Ground-space overlaps and the gap of a 5-state chain with a matrix-product ground state

On an infinite chain with the states |0⟩, |1⟩, |2⟩, |3⟩, |4⟩, Ω has amplitudes ⋯A(s₁)A(s₂)⋯, where
A(0) = [[1,0,0], [0,−1,0], [−2,0,2]]
A(1) = [[0,1,0], [1,0,1], [0,−1,0]]
A(2) = [[0,1,0], [−1,0,0], [0,1,0]]
A(3) = [[2,0,0], [0,−1,0], [0,0,0]]
A(4) = [[0,1,0], [1,0,−1], [0,1,0]]
In H = Σhᵢ, each h projects 2 adjacent sites on the kernel of their density matrix in Ω. Bound the bulk gap Δ.

All bounds are rounded outwards (lower ones down, upper ones up). Percentages come from the printed bounds.

The entries of A(s₁)A(s₂) give the 2-site states that occur in Ω:
(1,1): |00⟩ + 2|03⟩ + |11⟩ − |12⟩ + |14⟩ + |21⟩ − |22⟩ + |24⟩ + 2|30⟩ + 4|33⟩ + |41⟩ − |42⟩ + |44⟩
(1,2): |01⟩ + |02⟩ + |04⟩ − |10⟩ − |13⟩ − |20⟩ − |23⟩ + 2|31⟩ + 2|32⟩ + 2|34⟩ − |40⟩ − |43⟩
(1,3): |11⟩ − |14⟩ + |21⟩ − |24⟩ + |41⟩ − |44⟩
(2,1): −|01⟩ + |02⟩ − |04⟩ − |10⟩ + 2|13⟩ − |20⟩ − 2|23⟩ − |31⟩ + |32⟩ − |34⟩ + 3|40⟩ + 2|43⟩
(2,2): |00⟩ + |03⟩ + 2|12⟩ + 2|14⟩ − |21⟩ − |22⟩ − |24⟩ + |30⟩ + |33⟩ + 2|41⟩
(2,3): −|01⟩ + |04⟩ + 2|10⟩ − |31⟩ + |34⟩ − 2|40⟩
(3,1): −6|00⟩ − 4|03⟩ − |11⟩ + |12⟩ − |14⟩ + |21⟩ − |22⟩ + |24⟩ + |41⟩ − |42⟩ + |44⟩
(3,2): −4|01⟩ + |10⟩ + |13⟩ − |20⟩ − |23⟩ − |40⟩ − |43⟩
(3,3): 4|00⟩ − |11⟩ + |14⟩ + |21⟩ − |24⟩ + |41⟩ − |44⟩
They span 9 of 25 dimensions. Products of length 2 span all 3×3 matrices and 3 sites have exactly 9 zero-energy states. So on any longer stretch those differ only by their end indices, and Ω is the infinite chain's only one.

Lower bounds. Let εₘ be the least nonzero level of m consecutive terms with open ends. Terms more than 1 apart commute, so their products are ≥ 0, and ‖h‖ ≤ 1. Squaring the block and adding its translates, as Knabe did, then gives Δ ≥ (mεₘ − 1)/(m − 1), which no length below makes positive. A semidefinite program also looks for a γ for which H² − γH splits into positive m-term pieces and positive distant products, so Δ ≥ γ.
m | largest matrix | εₘ ≥ | unknowns in the program | γ | seconds
2 | 63 | 0.1223 | 72 | fails (≈ −0.41) | 0.07
3 | 313 | 0.1197 | – | not run | 0.1

The transfer map E(X) = ΣA(s)XA(s)ᵀ is [[5,0,3,0,0], [−2,2,1,0,0], [3,0,2,0,2], [−2,0,1,2,0], [4,−4,3,−4,4]] on X₁₁,X₁₃,X₂₂,X₃₁,X₃₃ and [[−3,1,0,0], [1,−3,0,0], [−1,2,−2,−2], [2,−1,−2,−2]] on X₁₂,X₂₁,X₂₃,X₃₂. From (x + 4)²(x + 2)x(x − 2)(x⁴ − 13x³ + 45x² − 28x − 180) = 0 its top eigenvalue is λ = 8.299, with left eigenvector L = [[1,0,−0.1613], [0,0.5460,0], [−0.1613,0,0.2540]] and right R = [[1,0,−0.1429], [0,1.100,0], [−0.1429,0,1.964]]. The next in modulus is −4, so the correlation length is 1.37.

Inner products of n-site ground states are entries of Eⁿ, here block by block:
E²: [[34,0,21,0,6], [−11,4,−2,0,2], [29,−8,19,−8,12], [−11,0,−2,4,2], [61,−24,22,−24,22]]; [[10,−6,0,0], [−6,10,0,0], [3,−9,8,8], [−9,3,8,8]]
E³: [[257,−24,162,−24,66], [−61,0,−27,−8,4], [282,−64,145,−64,86], [−61,−8,−27,0,4], [555,−136,245,−136,132]]; [[−36,28,0,0], [28,−36,0,0], [−10,38,−32,−32], [38,−10,−32,−32]]
They fix δ = ‖G_XY G_YZ − G_XYZ‖, where G projects on the zero-energy states of adjacent stretches X, Y, Z. Following Fannes, Nachtergaele and Werner, cover the chain by blocks XY of m terms, s = |X| = |Z| sites apart. Each is at least εₘ(1 − G), and those projectors add up to an operator with gap at least 1 − 2δ. Averaging over the s placements gives Δ ≥ (s/m)εₘ(1 − 2δ):
2+1+2 sites: δ ≤ 0.722, no bound
2+2+2 sites: δ ≤ 0.363, Δ ≥ (2/3)·0.1197·0.274 ≥ 0.0218
Nachtergaele's martingale method instead sorts an excitation by the leftmost site Z at which it leaves the ground space. If YZ has n sites and m terms, X is infinite and δ√n < 1, then Δ ≥ εₘ(1 − δ√n)²/m:
∞+2+1 sites: δ ≤ 0.352, δ√3 ≤ 0.61, Δ ≥ 0.1223·0.39²/2 ≥ 0.00930
∞+3+1 sites: δ ≤ 0.165, δ√4 ≤ 0.33, Δ ≥ 0.1197·0.67²/3 ≥ 0.0179

One site has density matrix [[0.317,0,0,0.187,0], [0,0.180,0.020,0,0.017], [0,0.020,0.088,0,0.022], [0.187,0,0,0.258,0], [0,0.017,0.022,0,0.157]]. A single mode Σₓe^(ikx)(Oₓ − ⟨O⟩)Ω is orthogonal to Ω, so Δ is at most its energy f/S, where f and S are the Fourier sums over all x of ⟨O₀†HOₓ⟩ and of the connected Cₓ = ⟨O₀†Oₓ⟩. Cₓ and S come from unrounded values. The 9 best distinct bounds from the |s⟩⟨t|, with k the best multiple of π/2 or π/3 for each O:
O | ⟨O⟩ | C₀, C₁, C₂ | f | k | S | Δ ≤
|0⟩⟨0| | 0.317 | 0.216, 0.0525, 0.00780 | 0.1794 − 0.009430 cos k | 0 | 0.3087 | 0.551
|0⟩⟨1| | 0 | 0.180, −0.0313, 0.0160 | 0.1973 + 0.005102 cos k | π | 0.3037 | 0.633
|0⟩⟨4| | 0 | 0.157, −0.0345, 0.0144 | 0.157 + 0.00755 cos k | π | 0.282 | 0.530
|1⟩⟨0| | 0 | 0.317, −0.0313, 0.0160 | 0.330 + 0.0722 cos k | π | 0.441 | 0.585
|1⟩⟨3| | 0 | 0.258, −0.0236, 0.0112 | 0.294 + 0.0704 cos k | π | 0.350 | 0.639
|1⟩⟨4| | 0.0165 | 0.157, 0.0111, 0.00363 | 0.1644 − 0.01998 cos k | 0 | 0.1835 | 0.788
|3⟩⟨1| | 0 | 0.180, −0.0236, 0.0112 | 0.21759 + 0.010519 cos k | π | 0.27105 | 0.764
|3⟩⟨3| | 0.258 | 0.192, 0.0456, 0.0156 | 0.2182 + 0.01801 cos k | 0 | 0.3119 | 0.758
|3⟩⟨4| | 0 | 0.157, −0.0209, 0.0147 | 0.196 + 0.0151 cos k | π | 0.257 | 0.704
Optimizing a plane wave of one tensor that replaces the A's on 1, 2, 3 sites (36, 180, 900 parameters, 8 s) gives Δ ≤ 0.141, 0.123, 0.120 at k = π, π/6, π/6.

So 0.0218 ≤ Δ ≤ 0.120, a width of 82% of the upper bound. Overlapping blocks reach 18% of the upper bound, and the martingale method 15%.